Is there a gap in a qutrit chain with the moves 02 ↔ 10, 11 ↔ 12 and 21 ↔ 22?

Each site of an infinite chain has the states |0⟩, |1⟩, |2⟩, and H = Σhᵢ, where hᵢ acts on 2 consecutive sites as P₁ + P₂ + P₃ + P₄, with orthogonal projectors on
P₁: 3|02⟩ − |10⟩
P₂: 3|11⟩ + |12⟩
P₃: 3|21⟩ − |22⟩
P₄: the span of |01⟩, |20⟩
Bound Δ, the infimum of the positive spectrum over all finite defects and domain walls between zero-energy states.

All bounds are rounded outwards (lower ones down, upper ones up). The percentage width comes from the printed bounds, as does the percentage after “at least”, which is rounded down.

The moves conserve the count N(1) + N(2). Up to period 3, the repeating pattern on which no term acts is 0.

Upper bounds. H maps a finite defect in such patterns only to other shapes and positions of it, and any positive level among these is at least Δ. A search of hundreds of defects for low levels gave these examples:
- …000 201 000…, …000 1001 000…, …000 2002 000… and …000 10002 000… form a closed class, which stays in place. On it 10H = [[30,−3,−3,0], [−3,22,0,−3], [−3,0,38,−3], [0,−3,−3,30]]. Here the lowest level is 2.
- …000 1 000… and …000 2 000… form a closed class, which stays in place. On it 10H = [[11,−3], [−3,19]]. Here the lowest level is 1.

On 3 sites, h₁+h₂ splits the strings on which it acts into connected classes:
001 (and 1 more with this spectrum): 1
002 010: [[9,−3], [−3,11]]/10, characteristic polynomial 10x² − 20x + 9, eigenvalues (10 − √10)/10, (10 + √10)/10
011 012: [[19,3], [3,11]]/10, eigenvalues 1, 2
020 100: [[19,−3], [−3,1]]/10, characteristic polynomial 10x² − 20x + 1, eigenvalues (10 − 3√10)/10, (10 + 3√10)/10
021 022 101 102 110 120: [[18,−3,−3,0,0,0], [−3,10,0,−3,0,0], [−3,0,11,0,0,0], [0,−3,0,10,−3,0], [0,0,0,−3,10,3], [0,0,0,0,3,11]]/10, characteristic polynomial (x − 1)(x − 2)(10000x⁴ − 40000x³ + 57200x² − 34400x + 7299), eigenvalues 0.512, 0.796, 1, 1.20, …
111 112 121 122 (and 1 more with this spectrum): [[18,3,3,0], [3,10,0,3], [3,0,10,−3], [0,3,−3,2]]/10, characteristic polynomial (50x² − 60x + 1)(50x² − 140x + 81), eigenvalues (6 − √34)/10, (14 − √34)/10, (6 + √34)/10, (14 + √34)/10
201: 2
202 210 220: [[19,−3,0], [−3,10,−3], [0,−3,11]]/10, eigenvalues 7/10, 13/10, 2

Lower bounds. Let εₘ be the least nonzero level of m consecutive terms with open ends. Terms more than 1 apart commute, so their products are ≥ 0, and ‖h‖ ≤ 1. Squaring the block and adding its translates, as Knabe did, then gives Δ ≥ (mεₘ − 1)/(m − 1), which no length below makes positive. More flexibly, a semidefinite program makes Σᵢⱼhᵢhⱼ/(m − |i − j|) − γΣhᵢ/m + Y⊗1 − 1⊗Y ≥ 0 on the block, where Y acts on the excited states of m − 1 terms, within each class of strings that they connect. Over all translates Y cancels and only distant products are missing, so H² ≥ γH and Δ ≥ γ.
m | largest matrix | εₘ ≥ | in the class of | unknowns in Y | γ | seconds
2 | 6 | 0.0169 | 111 | 5 | fails (≈ −0.97) | 0.03
3 | 16 | 0.0305 | 1111 | 59 | 0.0693 | 0.1
4 | 40 | 0.0448 | 11111 | 360 | 0.0909 | 0.4
5 | 104 | 0.0513 | 020000 | 2488 | 0.120 | 7
6 | 304 | 0.0513 | 0200000 | – | not run | 0.3

What mattered at m = 4. Each version of that inequality is limited by a worst block state (uncertified), whose products at distance 0, 1, … add up to about the best γ, in units of its energy. With Y = 0 it has 50, 50, ≈0, ≈0% of its energy on successive terms, whereas Y forces equal shares.
version | % of its energy in the leading parts of h | products by distance | γ
Y = 0 | P₁: 50, P₄: 50 | 1.000, −1.265, ≈0, ≈0 | none
no products beyond distance 1 | P₃: 54, P₂: 46 | 1.000, −1.123 | none
full | P₃: 54, P₂: 46 | 1.0000, −1.0774, 0.1588, 0.0096 | 0.0909

So 0.120 ≤ Δ ≤ 1, a width of 88% of the upper bound. The level ε₆ ≤ 0.0514, with 50, 50, ≈0, ≈0, ≈0, ≈0% of its energy on successive terms, lies at least 57% below Δ: the ends put it inside the bulk gap.